Temple's inequality for two bosons and an impurity on a square

The bonds ⟨ij⟩ are 1–2, 1–4, 2–3, 3–4. Two bosons hop with amplitude −t and an impurity with −t′. Two bosons on one site have energy U, and each boson on the impurity's site adds V. Enclose the lowest eigenvalue E₀ for
  (a) t = 3; t′ = 1; U = 12; V = 1
  (b) t = 2; t′ = 2; U = 3; V = −1

Bounds on energies and overlaps are rounded outwards (lower ones down, upper ones up). Percentages come from the rounded numbers as printed.

(a) Let ψ depend on the particles' sites, in the order named. No off-diagonal element is positive, so by Perron–Frobenius some ground state is nonnegative and has every symmetry. Up to the site permutations (1 2 3 4) and (1 3), and exchanging the bosons, the amplitudes (with their weights) are ψ₁ on [1,1,1] (4), ψ₂ on [1,1,2] (8), ψ₃ on [1,1,3] (4), ψ₄ on [1,2,1] (16), ψ₅ on [1,2,3] (16), ψ₆ on [1,3,1] (8), ψ₇ on [1,3,2] (8). The weight w counts the configurations that share an amplitude. H is symmetric for the squared norm Σ wψ², and ⟨H⟩ = Σ wψ(Hψ)/Σ wψ². On the amplitudes, H acts as
  (Hψ)₁ = 14ψ₁ − 2ψ₂ − 12ψ₄
  (Hψ)₂ = −ψ₁ + 12ψ₂ − ψ₃ − 6ψ₄ − 6ψ₅
  (Hψ)₃ = −2ψ₂ + 12ψ₃ − 12ψ₅
  (Hψ)₄ = −3ψ₁ − 3ψ₂ − ψ₅ − 3ψ₆ − 3ψ₇
  (Hψ)₅ = −3ψ₂ − 3ψ₃ − ψ₄ − ψ₅ − 3ψ₆ − 3ψ₇
  (Hψ)₆ = −6ψ₄ − 6ψ₅ + ψ₆ − 2ψ₇
  (Hψ)₇ = −6ψ₄ − 6ψ₅ − 2ψ₆

Delete row and column 5. What is left maps (2, 1, 1, 3, 3, 3) to (−10, −9, 10, −27, −21, −24), so none of its levels is below the smallest entry-by-entry ratio of the second vector to the first (Barta). By interlacing, the second level of these equations is at least β = −9. Then ⟨(H − E₀)(H − β)⟩ ≥ 0 gives E₀ ≥ ⟨H⟩ − σ²/(β − ⟨H⟩), for a state of variance σ² with ⟨H⟩ < β (Temple), while E₀ ≤ ⟨H⟩.

ψ = (1, 1, 1, 2, 2, 2, 2) has Hψ = (−12, −14, −14, −20, −22, −26, −28), and
  ⟨ψ|ψ⟩ = 4 + 8 + 4 + 64 + 64 + 32 + 32 = 208
  ⟨ψ|Hψ⟩ = −48 − 112 − 56 − 640 − 704 − 416 − 448 = −2424
  ⟨Hψ|Hψ⟩ = 576 + 1568 + 784 + 6400 + 7744 + 5408 + 6272 = 28752
So ⟨H⟩ = −2424/208 = −303/26 ≤ −11.6538 and σ² = 28752/208 − (2424/208)² ≈ 2.4186. In terms of the three sums, Temple's bound is (β⟨ψ|Hψ⟩ − ⟨Hψ|Hψ⟩)/(β⟨ψ|ψ⟩ − ⟨ψ|Hψ⟩), so E₀ ≥ [−9·(−2424) − 28752]/[−9·208 + 2424] = −289/23 ≥ −12.5653.

ψ = (6, 7, 7, 12, 13, 14, 15) has Hψ = (−74, −79, −86, −139, −154, −166, −178), and
  ⟨ψ|ψ⟩ = 144 + 392 + 196 + 2304 + 2704 + 1568 + 1800 = 9108
  ⟨ψ|Hψ⟩ = −1776 − 4424 − 2408 − 26688 − 32032 − 18592 − 21360 = −107280
  ⟨Hψ|Hψ⟩ = 21904 + 49928 + 29584 + 309136 + 379456 + 220448 + 253472 = 1263928
So ⟨H⟩ = −107280/9108 = −2980/253 ≤ −11.7786 and σ² = 1263928/9108 − (107280/9108)² ≈ 0.0345. Then E₀ ≥ [−9·(−107280) − 1263928]/[−9·9108 + 107280] ≥ −11.7911. This state's squared overlap with the ground state is at least (β − ⟨H⟩)/(β − E₀) (Eckart), and so by the lower bound at least 0.995.

Hence −11.7911 ≤ E₀ ≤ −11.7786, a gap of 0.11% of the trial energy's depth below the best unsymmetrized configuration (at 0). Numerically (uncertified) E₀ ≈ −11.7806, so the lower bound has 84% of the slack.

(b) Now
  (Hψ)₁ = ψ₁ − 4ψ₂ − 8ψ₄
  (Hψ)₂ = −2ψ₁ + 3ψ₂ − 2ψ₃ − 4ψ₄ − 4ψ₅
  (Hψ)₃ = −4ψ₂ + 3ψ₃ − 8ψ₅
  (Hψ)₄ = −2ψ₁ − 2ψ₂ − 3ψ₄ − 2ψ₅ − 2ψ₆ − 2ψ₇
  (Hψ)₅ = −2ψ₂ − 2ψ₃ − 2ψ₄ − 2ψ₅ − 2ψ₆ − 2ψ₇
  (Hψ)₆ = −4ψ₄ − 4ψ₅ − ψ₆ − 4ψ₇
  (Hψ)₇ = −4ψ₄ − 4ψ₅ − 4ψ₆

Delete row and column 4. What is left maps (2, 3, 5, 5, 5, 5) to (−10, −25, −37, −46, −45, −40), so β = −46/5.

ψ = (2, 2, 2, 3, 3, 3, 3) has Hψ = (−30, −26, −26, −35, −32, −39, −36), and
  ⟨ψ|ψ⟩ = 16 + 32 + 16 + 144 + 144 + 72 + 72 = 496
  ⟨ψ|Hψ⟩ = −240 − 416 − 208 − 1680 − 1536 − 936 − 864 = −5880
  ⟨Hψ|Hψ⟩ = 3600 + 5408 + 2704 + 19600 + 16384 + 12168 + 10368 = 70232
So ⟨H⟩ = −5880/496 = −735/62 ≤ −11.8548 and σ² = 70232/496 − (5880/496)² ≈ 1.0596. Then E₀ ≥ [−(46/5)·(−5880) − 70232]/[−(46/5)·496 + 5880] ≥ −12.2540.

ψ = (11, 9, 9, 13, 12, 14, 13) has Hψ = (−129, −113, −105, −157, −140, −166, −156), and
  ⟨ψ|ψ⟩ = 484 + 648 + 324 + 2704 + 2304 + 1568 + 1352 = 9384
  ⟨ψ|Hψ⟩ = −5676 − 8136 − 3780 − 32656 − 26880 − 18592 − 16224 = −111944
  ⟨Hψ|Hψ⟩ = 66564 + 102152 + 44100 + 394384 + 313600 + 220448 + 194688 = 1335936
So ⟨H⟩ = −111944/9384 ≤ −11.9292 and σ² = 1335936/9384 − (111944/9384)² ≈ 0.0564. Then E₀ ≥ [−(46/5)·(−111944) − 1335936]/[−(46/5)·9384 + 111944] ≥ −11.9499. This state's squared overlap with the ground state is at least 0.992.

Hence −11.9499 ≤ E₀ ≤ −11.9292, a gap of 0.19% of the trial energy's depth below the best unsymmetrized configuration (at −1). Numerically E₀ ≈ −11.9333, so the lower bound has 80% of the slack.